Laser alignment of singlet CBr₂ at 2 GW/cm²

Treat singlet CBr₂ as a rigid rotor with polarizabilities 13.36, 7.74 and 6.25 Å³ along its principal axes of inertia a, b and c (B3LYP/def2-TZVPPD), in a linearly polarized, nonresonant laser. With no angular momentum about the polarization, a state is a function of the polarization's direction n = (x, y, z) in that frame. In GHz, with L = −i n×∇ on the unit sphere, rounded rotational constants, a coupling of 0.3163 per Å³·GW/cm² and an isotropic shift dropped,

H = 38.73 L_x² + 1.313 L_y² + 1.27 L_z² − 4.5x² − 0.94y².

Ignoring nuclear spin, bound the ground level E, the distance δ to the lowest level that is odd under n → −n, and the alignment ⟨x²⟩. All claims are about this model, not about experiment.

Bounds, including derived ones, are rounded outwards (lower ones down, upper ones up). Percentages come from the printed numbers.

Write X = x², Y = y² and Z = z², so that X + Y + Z = 1. Since ‖(iL_x − w·yz)ψ‖² ≥ 0, L_x² ≥ w(Z − Y) − w²YZ for any real w, and cyclically for the other axes. The choices w = (−0.0109, 1.04, −1.0291) give

38.73 L_x² ≥ −0.422157(Z − Y) − 0.0046015113YZ,
1.313 L_y² ≥ 1.36552(X − Z) − 1.4201408ZX,
1.27 L_z² ≥ −1.306957(Y − X) − 1.3449894487XY,

so H ≥ U ≈ −1.8275X − 1.8248Y − 1.7877Z − 0.0046YZ − 1.4201ZX − 1.345XY. A quadratic on a triangle is lowest at a corner, or at a stationary point of an edge or of the inside. The corners give −1.8275, −1.8248 and −1.7877, and the stationary points −2.1629 at (0.514, 0, 0.486), −2.1624 at (0.501, 0.499, 0) and −2.1630 at (0.511, 0.105, 0.384). Hence E ≥ −2.163, where the potential alone gives −4.5.

The table shows what each square is worth, with the other w's optimized again. If the w's add to zero, U is the local energy of the exponential of a quadratic form, as in Barta's method. Slack is the distance to the best upper bound below, −2.01573472, relative to the zero-point energy 2.48.

choice | bound | slack
all three free | −2.163 | 5.9%
sum zero: (−0.0109, 1.04, −1.0291) | −2.163 | 5.9%
without 38.73 L_x² | −2.182 | 6.7%
without 1.313 L_y² | −2.572 | 22%
without 1.27 L_z² | −2.556 | 22%

Here the third free parameter gains almost nothing over Barta's form.

From above, a constant has energy −5.44/3, so E ≤ −1.813, too high by 8.2% of the zero-point energy. To converge, keep the spherical harmonics of one parity up to degree J (Ritz's upper bound), and among the rest replace the potential by −4.5. That lowers H and leaves only degree J + 2 coupled, while higher degrees lie above 1.27(J + 4)(J + 5) − 4.5.

J (even, odd) | E | odd level | δ | time
0, 1 | [−2.09, −1.81] | [−0.403, −0.304] | [1.40, 1.79] | 9 ms
2, 3 | [−2.0159, −2.0145] | [−0.38868, −0.38848] | [1.6258, 1.6275] | 10 ms
4, 5 | [−2.01573565, −2.01573472] | [−0.388663695, −0.388663619] | [1.62707, 1.62708] | 10 ms

This passes the three squares at J = 0. Without the laser δ would be 2.583, so it is now 0.63 of that. E is concave in the coefficient 4.5 of −x², with slope −⟨x²⟩. It is at least −1.998291 at 4.46 and −2.033225 at 4.54, and at most −2.015734 midway. So (−1.998291 + 2.015734)/0.04 ≤ ⟨x²⟩ ≤ (−2.015734 + 2.033225)/0.04, and the a axis of singlet CBr₂ has 0.4360 ≤ ⟨x²⟩ ≤ 0.4373. The last Ritz state has means (0.437, 0.282, 0.281) for (X, Y, Z), uncertified.

Gaps and ratios use the printed bounds unless stated. Intermediate decimals and uncertified values are each rounded from full precision.